The two lowest ¹D levels of Li⁺, with all forces screened at κ = 0.08

Two electrons move in continuous space around a fixed nucleus of charge 3. In atomic units,
H = p₁²/2 + p₂²/2 − 3exp(−0.08r₁)/r₁ − 3exp(−0.08r₂)/r₂ + exp(−0.08r₁₂)/r₁₂.
The ¹D sector has L = 2, even parity and symmetry in the positions of 1 and 2. Its continuum starts at E∞, the screened 1s energy of Li²⁺. Enclose its lowest levels E₁ ≤ E₂, relative to the binding energies Bₖ = E∞ − Eₖ, taking the bound on E₃ from a homotopy.

Bounds and the final ranges are rounded outwards (lower ends down, upper ends up), but Ritz values along the path to the nearest. Gaps, shortfalls and margins come from the printed numbers, unless stated otherwise.

The start. Dropping exp(−0.08r₁₂)/r₁₂ leaves H(0), two electrons in −3exp(−0.08r)/r. Counting nodes in interval arithmetic gives −4.264717646 ≤ E∞ ≤ −4.264717645. Every other orbital lies above −0.91, and twice that exceeds E∞, so below E∞ one electron stays in 1s. Screening raises a level by between 0 and 0.24:
orbital | Coulomb | screened ≥ | Coulomb + 0.24
3d | −0.50000 | −0.29076 | −0.26000
4d | −0.28125 | −0.09835 | −0.04125
5d | −0.18000 | −0.02647 | 0.06000
6d | −0.12500 | −0.00228 | 0.11500
There is no 7d level below −0.0006.
Adding E∞, the lowest ¹D levels of H(0) are at least −4.55548 (1s3d), −4.36307 (1s4d), −4.29119 (1s5d), −4.26700 (1s6d) and −4.26532 (all the rest).

The homotopy. H(t) = H(0) + t exp(−0.08r₁₂)/r₁₂ increases with t, so a lower bound on a level holds for all later t. Each step picks a t at which level j is still under the known bound ρ on level j + 1, and bounds level j by Temple's inequality, Eⱼ ≥ ⟨H⟩ − σ²/(ρ − ⟨H⟩), for a function of 129 terms with variance σ². It starts from H(0)'s level 5, and rounds each bound down:
t | known | ⟨H(t)⟩ | σ² | new
0.105 | E₅ ≥ −4.26532 | −4.265852 | 1.96e-7 | E₄ ≥ −4.26623
0.75 | E₄ ≥ −4.26623 | −4.267800 | 3.59e-6 | E₃ ≥ −4.27009
So the index falls from 5 to 3, and that level's Ritz value at t = 1 is −4.26473.

The lowest Ritz values along the path, in the homotopy's space of 129 terms, with – for those above E∞:
t | E₁ | E₂ | E₃ | E₄
0 | −4.55542 | −4.36305 | −4.29118 | −4.26700
0.25 | −4.49535 | −4.33747 | −4.28106 | −4.26475
0.5 | −4.44226 | −4.31574 | −4.27328 | –
0.75 | −4.39607 | −4.29781 | −4.26783 | –
1 | −4.35675 | −4.28365 | −4.26473 | –

Temple and Lehmann. Take the bound on E₃ as ρ = −4.27009. No level lies between E₂ and ρ, so (H − E₂)(H + 4.27009) ≥ 0. Any ψ with ⟨H⟩ < −4.27009 and variance σ² then gives E₂ ≥ ⟨H⟩ − σ²/(−4.27009 − ⟨H⟩). Temple's bound uses the second Rayleigh–Ritz function, and Lehmann's the function that maximizes the right-hand side, among
ψ = [w₂²P(Ω) + w₁w₂P(Ω − 2) + w₁²P(Ω − 4)] exp(−3r₁ − 0.5r₂) + [w₂²P(Ω − 2) + w₁w₂P(Ω − 3)] exp(−3r₁ − 3r₂) + (1 ↔ 2),
where wⱼ = xⱼ + iyⱼ, and each P(n) is any polynomial of degree n in r₁, r₂, r₁₂ (absent for n < 0). The table gives the Ritz upper bound, that function's variance, the two lower bounds, and the gap from Lehmann to Ritz.
Ω | terms | Ritz | σ² | Temple | Lehmann | gap/B₂ | seconds
1 | 4 | −4.279 | 9.50e-4 | −4.39 | −4.354 | 4.0 | 0.08
2 | 12 | −4.282 | 5.34e-4 | −4.327 | −4.311 | 1.5 | 0.3
3 | 29 | −4.2834 | 2.07e-4 | −4.299 | −4.2917 | 0.44 | 0.6
4 | 59 | −4.2836 | 5.22e-5 | −4.2875 | −4.2852 | 0.085 | 1
5 | 107 | −4.28364 | 9.64e-6 | −4.28436 | −4.28385 | 0.011 | 3
6 | 177 | −4.283651 | 1.46e-6 | −4.28376 | −4.283671 | 0.0011 | 5
Interval arithmetic certifies −4.283671 ≤ E₂ ≤ −4.283651, and the upper bound gives the scale B₂ ≈ 0.01893.

A certificate of 9 terms:
ψ = (1 − 0.12r₂ − 0.015r₁r₂ + 0.015r₁r₁₂ − 0.00086r₂³ + 0.00088r₁r₂² − 0.0009r₁r₁₂²) w₂² exp(−3r₁ − 0.5r₂) + (−0.98r₂ + 1.1r₁₂) w₂² exp(−3r₁ − 3r₂) + (1 ↔ 2)
has ⟨H⟩ ≈ −4.2835 and σ² ≈ 2.06e-4. Subtracting 2.06e-4/0.01341 gives E₂ ≥ −4.299, which is 0.81 B₂ short of the upper bound. Refitting without each term in turn, with unrounded coefficients, multiplies the shortfall by 2.8, 1.7, 1.3, 1.3, 3.8, 1.2, 1.2, 1.1, 1.4.

Where the slack in E₂ is. By quadrature, each range of the larger distance holds these shares of the Ritz function's probability and variance:
max(r₁, r₂) | probability at Ω = 5 | σ² at Ω = 2 | σ² at Ω = 5
below 0.2 | < 0.1% | 0.1% | 1.8%
0.2 to 1 | < 0.1% | 29.6% | 56.3%
1 to 10 | 21.0% | 59.1% | 32.4%
10 to 30 | 78.9% | 11.2% | 8.3%
above 30 | 0.1% | < 0.1% | 1.2%

Level 1. The lower bound on E₂, rounded down, now serves as ρ = −4.2837, with
ψ = [w₂²P(Ω) + w₁w₂P(Ω − 2) + w₁²P(Ω − 4)] exp(−3r₁ − 0.87r₂) + [w₂²P(Ω − 2) + w₁w₂P(Ω − 3)] exp(−3r₁ − 3r₂) + (1 ↔ 2).
Ω | terms | Ritz | σ² | Temple | Lehmann | gap/B₁ | seconds
0 | 1 | −4.3288 | 0.01175 | −4.59 | −4.59 | 2.8 | 0.03
1 | 4 | −4.3528 | 0.00194 | −4.381 | −4.375 | 0.24 | 0.06
2 | 12 | −4.3562 | 7.90e-4 | −4.368 | −4.3618 | 0.061 | 0.2
3 | 29 | −4.35669 | 1.53e-4 | −4.3588 | −4.3578 | 0.012 | 0.6
4 | 59 | −4.356746 | 1.89e-5 | −4.35701 | −4.35685 | 0.0011 | 2
5 | 107 | −4.3567504 | 1.67e-6 | −4.356774 | −4.3567586 | 8.9e-5 | 3
6 | 177 | −4.35675077 | 1.61e-7 | −4.3567530 | −4.35675140 | 6.8e-6 | 7
So −4.35675140 ≤ E₁ ≤ −4.35675077, and the upper bound gives the scale B₁ ≈ 0.09203.

A certificate of 8 terms:
ψ = (1 + 0.34r₂ + 0.063r₁₂ − 0.042r₁r₂ + 0.043r₁r₁₂ − 0.005r₁₂² + 0.0084r₂³) w₂² exp(−3r₁ − 0.87r₂) + (0.75r₁₂) w₂² exp(−3r₁ − 3r₂) + (1 ↔ 2)
has ⟨H⟩ ≈ −4.35651 and σ² ≈ 2.50e-4. Subtracting 2.50e-4/0.07281 gives E₁ ≥ −4.3600, which is 0.035 B₁ short of the upper bound. Refitted without each term in turn, the shortfall grows by factors of 6.0, 3.3, 1.5, 1.6, 1.6, 1.3, 2.7, 1.4.

What mattered for E₁. With the space at Ω = 5 restricted in one way at a time, the unrounded bounds lie this far from the unrounded Ritz value at Ω = 6, in units of B₁:
restriction | terms | Ritz above | Lehmann below
full space | 107 | 3.3e-6 | 8.4e-5
without exp(−3r₁ − 3r₂) | 80 | 2.2e-5 | 0.0026
no r₁₂ in P | 48 | 0.0010 | 0.054
even powers of r₁₂ in P | 68 | 8.4e-5 | 0.020
P linear in r₁₂ | 78 | 1.7e-5 | 0.0036
P quadratic in r₁₂ | 95 | 3.8e-6 | 3.1e-4
only the factor w₂² | 76 | 8.6e-5 | 0.0057

What the starting level buys:
start at t = 0 | steps in t | E₃ ≥ | margin over E₂'s upper bound, in B₂
E₃ ≥ −4.29119 | none | −4.29119 | too low
E₄ ≥ −4.267 | 0.7 | −4.27103 | 0.67
E₅ ≥ −4.26532 | 0.105, 0.75 | −4.27009 | 0.72

What follows. One unit of energy is about 27.211 eV, and the approximate values come from the lower ends. The last 2 columns show how far each lower bound falls short of the best upper one, divided by that level's scale.
k | Bₖ | ≈ Bₖ in eV | H(0) | Lehmann
1 | 0.09203312 to 0.09203376 | 2.50 | 2.2 | 6.8e-6
2 | 0.018933 to 0.018954 | 0.515 | 4.2 | 0.0011
The third ¹D level is bound by at most 0.0054.